The ground-state spin of spins 3/2 on a tetrahedron with a dangling site on each vertex

All 8 sites have spin s = 3/2. H = Σ J Sᵢ·Sⱼ over 10 bonds:
J = 3 on 1–2, 1–3, 1–4, 2–3, 2–4, 3–4
J = −1 on 1–5, 2–6, 3–7, 4–8
Without diagonalizing, which total spin from 0 to 12 has the least energy E(S)? M is the total Sᶻ.

Bounds are rounded outwards (lower ones down, upper ones up). Differences and the percentage come from the printed bounds.

Lieb–Mattis fails on the loop 1–2–3–1, with its 3 antiferromagnetic bonds. A best collinear state turns 2, 3, 6, 7 down and frustrates 1–4, 2–3, for an energy −49.5 + 2×13.5 = −22.5 and |M| = 0.

S(A) sums the spins on the sites A, and a ⊗ b → c gives the sizes of two spins and of their sum. In a coupled state Sᵢ acts as gᵢS(A) (projection theorem), with g = 1 at first. Joining A to B adds the energy K times the product S(A)·S(B), where K = Σ J gᵢgⱼ over the bonds between them:
  Align S(1,3,5) to 9/2: g = 1/3, inner bonds 3×2.25 − 1×2.25 = 4.5.
  Align S(2,6,8) to 9/2: g = 1/3, inner bonds −1×2.25 = −2.25.
  S(2,6,8) with S₇, 9/2 ⊗ 3/2 → 3: product (12 − 24.75 − 3.75)/2 = −8.25, K = 0, energy 0; g scales by (24.75 − 8.25)/12 = 11/8 and −3/8.
  S(2,6,7,8) with S₄, 3 ⊗ 3/2 → 9/2: product (24.75 − 12 − 3.75)/2 = 4.5, K = 3×(11/24) − 1×(11/24) = 11/12, energy 4.125; g scales by (12 + 4.5)/24.75 = 2/3 and 1/3.
  S(1,3,5) with S(2,4,6,7,8), 9/2 ⊗ 9/2 → 0: product (0 − 24.75 − 24.75)/2 = −24.75, K = 2×3×(11/36)×(1/3) + 2×3×(1/3)×(1/3) − 1×(−1/4)×(1/3) = 49/36, energy −33.6875.
So min E ≤ 4.5 − 2.25 + 4.125 − 33.6875 = −27.3125, with S = 0. A matrix-product state certifies E(0) ≤ −28.783. Any sector with a lower bound above that is out.

Split H − 3M into solvable pieces, whose minima add up to a lower bound. M′ is a piece's own M:
  −S₁·S₅ is least at 3/2 ⊗ 3/2 → 3: −2.25; likewise S₂·S₆, S₃·S₇ and S₄·S₈
  1.5 S(1,2,3,4)² − 3M′ is least at spin 0: 1.5×0 − 3×0 = 0
The pieces' fields total 3 on 1, 2, 3, 4; 0 on 5, 6, 7, 8. The field missing on single spins costs at most 4×3×(3/2) = 18. Subtract the squares' s(s+1) terms, 22.5. The sum is −4×2.25 − 18 − 22.5 = −49.5, so at M = S, E(S) ≥ −49.5 + 3S. That reaches −28.783 at S ≈ 6.91, and excludes S ≥ 7.

A moment bound minimizes ⟨H⟩ requiring only ⟨O†O⟩ ≥ 0 for spin polynomials O of a given degree (at degree 3, scalars and vectors on connected sites), and that S² acts as S(S+1) in the moments used. Optimality adds two facts about a sector's lowest state: ⟨[H, Sᵢ·Sⱼ×Sₖ]⟩ = 0, and ⟨[O, [H, O]]⟩ ≥ 0 for O = Σ c Sᵢ·Sⱼ. Certified bounds on E(S) (costs are for S = 0), with a dash where one wasn't run:
S | multiplets | degree 1 (4 moments, <0.1 s) ≥ | degree 2 (36, <0.1 s) ≥ | + optimality (36, <0.1 s) ≥ | + degree 3 (94, 0.5 s) ≥ | trial ≤
0 | 364 | −37.501 | −28.990 | −28.990 | −28.871 | −28.783
1 | 1000 | −37.312 | −28.866 | −28.865 | −28.747 | −28.635
2 | 1400 | −36.927 | −28.614 | – | – | –
3 | 1505 | −36.330 | −28.224 | – | – | –
4 | 1351 | −35.494 | −27.677 | – | – | –
5 | 1044 | −34.371 | −26.925 | – | – | –
6 | 700 | −32.884 | −25.488 | – | – | –
The spins not listed are already excluded.

Degree 1 removes none; degree 2 removes S = 2 to 6; optimality removes none; degree 3 removes S = 1. E(0) is enclosed to 0.088 (0.31% of 28.783). So the ground state has S = 0, as the collinear state suggests. The lowest level of another spin lies between −28.747 + 28.783 = 0.036 and −28.635 + 28.871 = 0.236 higher. In H − hM, no higher spin crosses before h = 0.036.

Uncertified, symmetrized ⟨Sᵢ·Sⱼ⟩ at S = 0 in the last relaxation (trial state in brackets), for one bond of each symmetry class: −1.15 (−1.15) on 1–2, 2.02 (2.03) on 1–5.